Handy–Bessis bounds for the asymmetric double well 0.1x⁸ − 0.1x⁶ + x⁵ + 0.5x²

A particle on the whole line has H = p² + V, with V = 0.1x⁸ − 0.1x⁶ + x⁵ + 0.5x² and ħ = 2m = 1. V has a local minimum of −10.9 at x ≈ −1.96; a local minimum of 0 at x = 0; a local maximum of 0.100 at x ≈ −0.577. Bound the lowest level, E₀.

Bounds, including derived ones, are rounded outwards (lower ones down, upper ones up). Widths come from the printed numbers.

The lowest state has no node, so μₜ = ∫xᵗψ dx are the moments of a positive measure. For a test function h, (H − E)h = R with
  R = −h″ + (0.1x⁸ − 0.1x⁶ + x⁵ + 0.5x² − E)h.
At E = E₀, ∫Rψ dx = 0. Taking h = xᵗ gives
  0.1μₜ₊₈ − 0.1μₜ₊₆ + μₜ₊₅ + 0.5μₜ₊₂ − Eμₜ − t(t − 1)μₜ₋₂ = 0
With μ₀ = 1, in terms of E, μ₁, μ₂, μ₃, μ₄, μ₅, μ₆ and μ₇,
  μ₈ = 10E − 5μ₂ − 10μ₅ + μ₆
  μ₉ = 10Eμ₁ − 5μ₃ − 10μ₆ + μ₇
  μ₁₀ = 20 + 10E − 5μ₂ + 10Eμ₂ − 5μ₄ − 10μ₅ + μ₆ − 10μ₇
  μ₁₁ = −100E + 60μ₁ + 10Eμ₁ + 50μ₂ − 5μ₃ + 10Eμ₃ + 95μ₅ − 20μ₆ + μ₇

Their Hankel matrix must be positive. For instance,
  μ₆μ₈ − μ₇² = 10Eμ₆ − 5μ₂μ₆ − 10μ₅μ₆ + μ₆² − μ₇² ≥ 0
Where that fails, some h has R > 0, which the integral above forbids at E₀. At E = −8.4,
  h = x⁴ + 7.5x³ + 20x² + 22.8x + 10.35
  h″ = 12x² + 45x + 40
  R = 0.1x¹² + 0.75x¹¹ + 1.9x¹⁰ + 2.53x⁹ + 6.535x⁸ + 17.72x⁷ + 22.265x⁶ + 14.1x⁵ + 18.4x⁴ + 74.4x³ + 161.175x² + 146.52x + 46.94
R is positive, with minimum 0.15 at x ≈ −1.97. As h > 0 too, the local energy E + R/h exceeds E, and E₀ > −8.4 (Barta).
At E = 2,
  h = x⁸ + 100x⁶ + 500x⁵ − 400x⁴ − 3000x³ + 3000x² + 8500x − 4400
  h″ = 56x⁶ + 3000x⁴ + 10000x³ − 4800x² − 18000x + 6000
  R = 0.1x¹⁶ + 9.9x¹⁴ + 51x¹³ − 50x¹² − 250x¹¹ + 840.5x¹⁰ + 750x⁹ − 3692x⁸ + 2400x⁷ + 8484x⁶ − 6900x⁵ − 700x⁴ + 250x³ − 3400x² + 1000x + 2800
R is positive, with minimum 1200 at x ≈ 0.881. Here h changes sign at x ≈ −2.18 and 0.477. Kept only where h < 0, so that hR < 0, the test function is a trial state of energy below E, so E₀ < 2.
The table has the best bounds found as more moments are used, each with an exactly checked h. Diagonalization guides the search for E. The interval's width is relative to the first excitation energy, E₁ − E₀ ≈ 5.27.

moments up to | matrix size | E₀ | width | seconds
x⁸ | 5 | ≥ −11.0 | — | 0.02
x¹⁰ | 6 | ≥ −11.0 | — | 0.02
x¹² | 7 | ≥ −8.1 | — | 0.03
x¹⁴ | 8 | [−6.3, 1.0] | 1.4 | 0.03
x¹⁶ | 9 | [−6.0, 0.4] | 1.2 | 0.04
x²⁰ | 11 | [−4.9, −3.2] | 0.32 | 0.06
x²⁴ | 13 | [−4.40, −3.94] | 0.087 | 0.09
x²⁸ | 15 | [−4.192, −4.07] | 0.023 | 0.1
x³² | 17 | [−4.169, −4.142] | 0.0051 | 0.2
x⁴⁰ | 21 | [−4.1515, −4.15014] | 2.6×10⁻⁴ | 0.3

Any positive factor may multiply both the measure and the test function, which changes the recursion. With moments up to x²⁸, and factors scaled to the diagonalized state's size:

factor | E₀ | width
exp(−0.03x²) | [−4.196, −4.08] | 0.022
exp(−0.1x²) | [−4.21, −4.09] | 0.023
exp(−0.2x²) | [−4.22, −4.112] | 0.020
exp(−0.005x⁴) | [−4.192, −4.09] | 0.019
exp(−0.01x⁴) | [−4.193, −4.107] | 0.016
exp(−0.03x⁴) | [−4.185, −4.137] | 0.0091

With the factor exp(−0.03x⁴),
  R = −h″ + 0.24x³h′ + (0.1x⁸ − 0.1144x⁶ + x⁵ + 0.86x² − E)h
  0.1μₜ₊₈ − 0.1144μₜ₊₆ + μₜ₊₅ + 0.02(12t + 43)μₜ₊₂ − Eμₜ − t(t − 1)μₜ₋₂ = 0

moments up to | E₀ with this factor | width | seconds
x⁸ | ≥ −10.4 | — | 0.02
x¹⁰ | [−9.0, 5.4] | 2.7 | 0.03
x¹² | [−8.3, 0.7] | 1.7 | 0.03
x¹⁴ | [−6.4, −0.1] | 1.2 | 0.03
x¹⁶ | [−5.1, −0.6] | 0.85 | 0.04
x²⁰ | [−4.8, −3.87] | 0.18 | 0.06
x²⁴ | [−4.21, −3.98] | 0.044 | 0.09
x²⁸ | [−4.185, −4.137] | 0.0091 | 0.1
x³² | [−4.1532, −4.143] | 0.0019 | 0.2
x⁴⁰ | [−4.15063, −4.15027] | 6.8×10⁻⁵ | 0.4

Let E* be the lowest level for V = 0.1x⁸ − 0.1x⁶ + 0.5x⁵ + 0.5x². With test functions exp(−0.03x⁴) h,
  R = −h″ + 0.24x³h′ + (0.1x⁸ − 0.1144x⁶ + 0.5x⁵ + 0.86x² − E)h
  0.1μₜ₊₈ − 0.1144μₜ₊₆ + 0.5μₜ₊₅ + 0.02(12t + 43)μₜ₊₂ − Eμₜ − t(t − 1)μₜ₋₂ = 0
  μ₈ = 10E − 8.6μ₂ − 5μ₅ + 1.144μ₆
  μ₉ = 10Eμ₁ − 11μ₃ − 5μ₆ + 1.144μ₇
  μ₁₀ = (312500 + 178750E − 153725μ₂ + 156250Eμ₂ − 209375μ₄ − 89375μ₅ + 20449μ₆ − 78125μ₇)/15625
At E = −0.4,
  h = x² − 5x + 8
  h′ = 2x − 5
  h″ = 2
  R = 0.1x¹⁰ − 0.5x⁹ + 0.6856x⁸ + 1.072x⁷ − 3.4152x⁶ + 4x⁵ + 1.34x⁴ − 5.5x³ + 7.28x² − 2x + 1.2
R is positive, with minimum 0.48 at x ≈ −1.55. Also h > 0, so E* > −0.4.
At E = 1.4,
  h = x⁴ − 10x³ + 30x² + 60x − 110
  h′ = 4x³ − 30x² + 60x + 60
  h″ = 12x² − 60x + 60
  R = 0.1x¹² − x¹¹ + 2.8856x¹⁰ + 7.644x⁹ − 19.432x⁸ + 8.136x⁷ + 44.404x⁶ − 70.8x⁵ + 38.8x⁴ + 80x³ − 148.6x² − 24x + 94
R is positive, with minimum 12 at x ≈ 1.04. Here h changes sign at x ≈ −2.06 and 1.30, so E* < 1.4.
Moments up to x⁴⁰ put E* in [0.6233835, 0.623396], and E* − E₀ in [4.773653, 4.774026].